Five spins coupled to three boson modes

X and Z are Pauli matrices, a string is a product of them, and a₁, a₂ and a₃ annihilate bosons. Enclose the lowest eigenvalue E₀ of
  (a) H = −2Z₂Z₃ − Z₂Z₄ − 3X₁ − 4X₂ − X₃ − 2X₄ − X₅ + a₁†a₁ + (a₁ + a₁†)(Z₁ + Z₃ + Z₄ + Z₅) + 4a₂†a₂ + (a₂ + a₂†)(2Z₃ + Z₄ − Z₅) + 2a₃†a₃ + (a₃ + a₃†)(−Z₃ + 2Z₅)
  (b) H = −2Z₂Z₃ − 2Z₂Z₄ − 3X₁ − 3X₂ − 4X₃ − X₄ − 3X₅ + 4a₁†a₁ + (a₁ + a₁†)(Z₁ + 2Z₃ + Z₄ + Z₅) + a₂†a₂ + (a₂ + a₂†)(Z₃ + 2Z₄ + Z₅) + 4a₃†a₃ + (a₃ + a₃†)(Z₃ + Z₅)
  (c) H = −Z₂Z₃ + Z₂Z₄ − 2X₁ − X₂ − X₃ − 2X₄ − 4X₅ + a₁†a₁ + (a₁ + a₁†)(Z₁ + Z₃ + Z₄ + Z₅) + 2a₂†a₂ + (a₂ + a₂†)(−Z₃ + Z₄ + Z₅) + 2a₃†a₃ + (a₃ + a₃†)(Z₃ + 2Z₅)

Bounds are rounded outwards (lower ones down, upper ones up). Percentages come from the rounded numbers as printed.

(a) A mode of frequency ω that couples to a spin operator Q has ωa†a + (a + a†)Q = ω(a + Q/ω)†(a + Q/ω) − Q²/ω. The first term is nonnegative, and is dropped. Here Q²/ω is
  (Z₁ + Z₃ + Z₄ + Z₅)²/1 = 4 + 2Z₁Z₃ + 2Z₁Z₄ + 2Z₁Z₅ + 2Z₃Z₄ + 2Z₃Z₅ + 2Z₄Z₅, for a₁
  (2Z₃ + Z₄ − Z₅)²/4 = 3/2 + Z₃Z₄ − Z₃Z₅ − (1/2)Z₄Z₅, for a₂
  (−Z₃ + 2Z₅)²/2 = 5/2 − 2Z₃Z₅, for a₃
so H ≥ −8 + K, with K = −2Z₂Z₃ − Z₂Z₄ − 3X₁ − 4X₂ − X₃ − 2X₄ − X₅ − 2Z₁Z₃ − 2Z₁Z₄ − 2Z₁Z₅ − 3Z₃Z₄ + Z₃Z₅ − (3/2)Z₄Z₅. On any set of mutually anticommuting strings P, Σ⟨P⟩² ≤ 1, because the operator Σ⟨P⟩P has the mean Σ⟨P⟩² and squares to that same number. These inequalities can be added with weights. The weighted sets
  4 × {X₁, Z₁Z₃}
  6 × {Z₂Z₃, X₂}
  3 × {X₁, Z₁Z₄}
  1 × {X₄, Z₁Z₄}
  3 × {Z₂Z₄, X₂}
  3 × {X₃, Z₃Z₄}
  3 × {X₄, Z₃Z₄}
  3 × {X₁, Z₁Z₅}
  1 × {X₅, Z₁Z₅}
  2 × {X₅, Z₃Z₅}
  3 × {X₄, Z₄Z₅}
add up to 6⟨Z₂Z₃⟩² + 3⟨Z₂Z₄⟩² + 10⟨X₁⟩² + 9⟨X₂⟩² + 3⟨X₃⟩² + 7⟨X₄⟩² + 3⟨X₅⟩² + 4⟨Z₁Z₃⟩² + 4⟨Z₁Z₄⟩² + 4⟨Z₁Z₅⟩² + 6⟨Z₃Z₄⟩² + 2⟨Z₃Z₅⟩² + 3⟨Z₄Z₅⟩² ≤ 32. By Cauchy–Schwarz, with each squared coupling divided by its coefficient in that sum,
  ⟨K⟩² ≤ 32·(4/6 + 1/3 + 9/10 + 16/9 + 1/3 + 4/7 + 1/3 + 4/4 + 4/4 + 4/4 + 9/6 + 1/2 + (9/4)/3) = 107512/315,
so E₀ ≥ −26.4746.

For an upper bound, give the spins (⟨Z⟩, ⟨X⟩) = (0.96, 0.28), (0.6, 0.8), (1, 0), (0.96, 0.28), (1, 0), so that ⟨Q⟩ is 3.92 for a₁, 1.96 for a₂ and 1 for a₃. A coherent state with a = −⟨Q⟩/ω adds −⟨Q⟩²/ω, and ⟨H⟩ = −2·0.6 − 0.6·0.96 − 3·0.28 − 4·0.8 − 2·0.28 − 15.3664 − 0.25·3.8416 − 0.5 = −23.2028.

Hence −26.4746 ≤ E₀ ≤ −23.2028, a gap of 14% of the trial energy's depth below the mean over all spin states with no bosons (at 0).

(b) Here Q²/ω is
  (Z₁ + 2Z₃ + Z₄ + Z₅)²/4 = 7/4 + Z₁Z₃ + (1/2)Z₁Z₄ + (1/2)Z₁Z₅ + Z₃Z₄ + Z₃Z₅ + (1/2)Z₄Z₅, for a₁
  (Z₃ + 2Z₄ + Z₅)²/1 = 6 + 4Z₃Z₄ + 2Z₃Z₅ + 4Z₄Z₅, for a₂
  (Z₃ + Z₅)²/4 = 1/2 + (1/2)Z₃Z₅, for a₃
so H ≥ −33/4 + K, with K = −2Z₂Z₃ − 2Z₂Z₄ − 3X₁ − 3X₂ − 4X₃ − X₄ − 3X₅ − Z₁Z₃ − (1/2)Z₁Z₄ − (1/2)Z₁Z₅ − 5Z₃Z₄ − (7/2)Z₃Z₅ − (9/2)Z₄Z₅. The weighted sets
  2 × {X₁, Z₁Z₃}
  3 × {Z₂Z₃, X₂}
  1 × {X₁, Z₁Z₄}
  3 × {Z₂Z₄, X₂}
  7 × {X₃, Z₃Z₄}
  1 × {X₁, Z₁Z₅}
  2 × {X₃, Z₃Z₅}
  3 × {X₅, Z₃Z₅}
  2 × {X₄, Z₄Z₅}
  4 × {X₅, Z₄Z₅}
add up to 3⟨Z₂Z₃⟩² + 3⟨Z₂Z₄⟩² + 4⟨X₁⟩² + 6⟨X₂⟩² + 9⟨X₃⟩² + 2⟨X₄⟩² + 7⟨X₅⟩² + 2⟨Z₁Z₃⟩² + ⟨Z₁Z₄⟩² + ⟨Z₁Z₅⟩² + 7⟨Z₃Z₄⟩² + 5⟨Z₃Z₅⟩² + 6⟨Z₄Z₅⟩² ≤ 28. By Cauchy–Schwarz,
  ⟨K⟩² ≤ 28·(4/3 + 4/3 + 9/4 + 9/6 + 16/9 + 1/2 + 9/7 + 1/2 + (1/4)/1 + (1/4)/1 + 25/7 + (49/4)/5 + (81/4)/6) = 51349/90,
so E₀ ≥ −32.1361.

For an upper bound, give the spins (⟨Z⟩, ⟨X⟩) = (−0.6, 0.8), (−0.8, 0.6), (−0.96, 0.28), (−1, 0), (−0.96, 0.28), so that ⟨Q⟩ is −4.48 for a₁, −3.92 for a₂ and −1.92 for a₃. Then ⟨H⟩ = −2·(−0.8)·(−0.96) − 2·(−0.8)·(−1) − 3·0.8 − 3·0.6 − 4·0.28 − 3·0.28 − 0.25·20.0704 − 15.3664 − 0.25·3.6864 = −30.6016.

Hence −32.1361 ≤ E₀ ≤ −30.6016, a gap of 5.0% of the trial energy's depth below the mean over all spin states with no bosons (at 0).

(c) Here Q²/ω is
  (Z₁ + Z₃ + Z₄ + Z₅)²/1 = 4 + 2Z₁Z₃ + 2Z₁Z₄ + 2Z₁Z₅ + 2Z₃Z₄ + 2Z₃Z₅ + 2Z₄Z₅, for a₁
  (−Z₃ + Z₄ + Z₅)²/2 = 3/2 − Z₃Z₄ − Z₃Z₅ + Z₄Z₅, for a₂
  (Z₃ + 2Z₅)²/2 = 5/2 + 2Z₃Z₅, for a₃
so H ≥ −8 + K, with K = −Z₂Z₃ + Z₂Z₄ − 2X₁ − X₂ − X₃ − 2X₄ − 4X₅ − 2Z₁Z₃ − 2Z₁Z₄ − 2Z₁Z₅ − Z₃Z₄ − 3Z₃Z₅ − 3Z₄Z₅. The weighted sets
  4 × {X₁, Z₁Z₃}
  1 × {Z₂Z₃, X₂}
  1 × {Z₂Z₃, X₃}
  2 × {X₁, Z₁Z₄}
  2 × {X₄, Z₁Z₄}
  2 × {Z₂Z₄, X₂}
  2 × {X₃, Z₃Z₄}
  4 × {X₅, Z₁Z₅}
  6 × {X₅, Z₃Z₅}
  4 × {X₄, Z₄Z₅}
  2 × {X₅, Z₄Z₅}
add up to 2⟨Z₂Z₃⟩² + 2⟨Z₂Z₄⟩² + 6⟨X₁⟩² + 3⟨X₂⟩² + 3⟨X₃⟩² + 6⟨X₄⟩² + 12⟨X₅⟩² + 4⟨Z₁Z₃⟩² + 4⟨Z₁Z₄⟩² + 4⟨Z₁Z₅⟩² + 2⟨Z₃Z₄⟩² + 6⟨Z₃Z₅⟩² + 6⟨Z₄Z₅⟩² ≤ 30. By Cauchy–Schwarz,
  ⟨K⟩² ≤ 30·(1/2 + 1/2 + 4/6 + 1/3 + 1/3 + 4/6 + 16/12 + 4/4 + 4/4 + 4/4 + 1/2 + 9/6 + 9/6) = 325,
so E₀ ≥ −8 − 5√13 ≥ −26.0278.

For an upper bound, give the spins (⟨Z⟩, ⟨X⟩) = (0.96, 0.28), (0, 1), (1, 0), (0.96, 0.28), (0.96, 0.28), so that ⟨Q⟩ is 3.88 for a₁, 0.92 for a₂ and 2.92 for a₃. Then ⟨H⟩ = −2·0.28 − 1 − 2·0.28 − 4·0.28 − 15.0544 − 0.5·0.8464 − 0.5·8.5264 = −22.9808.

Hence −26.0278 ≤ E₀ ≤ −22.9808, a gap of 13% of the trial energy's depth below the mean over all spin states with no bosons (at 0).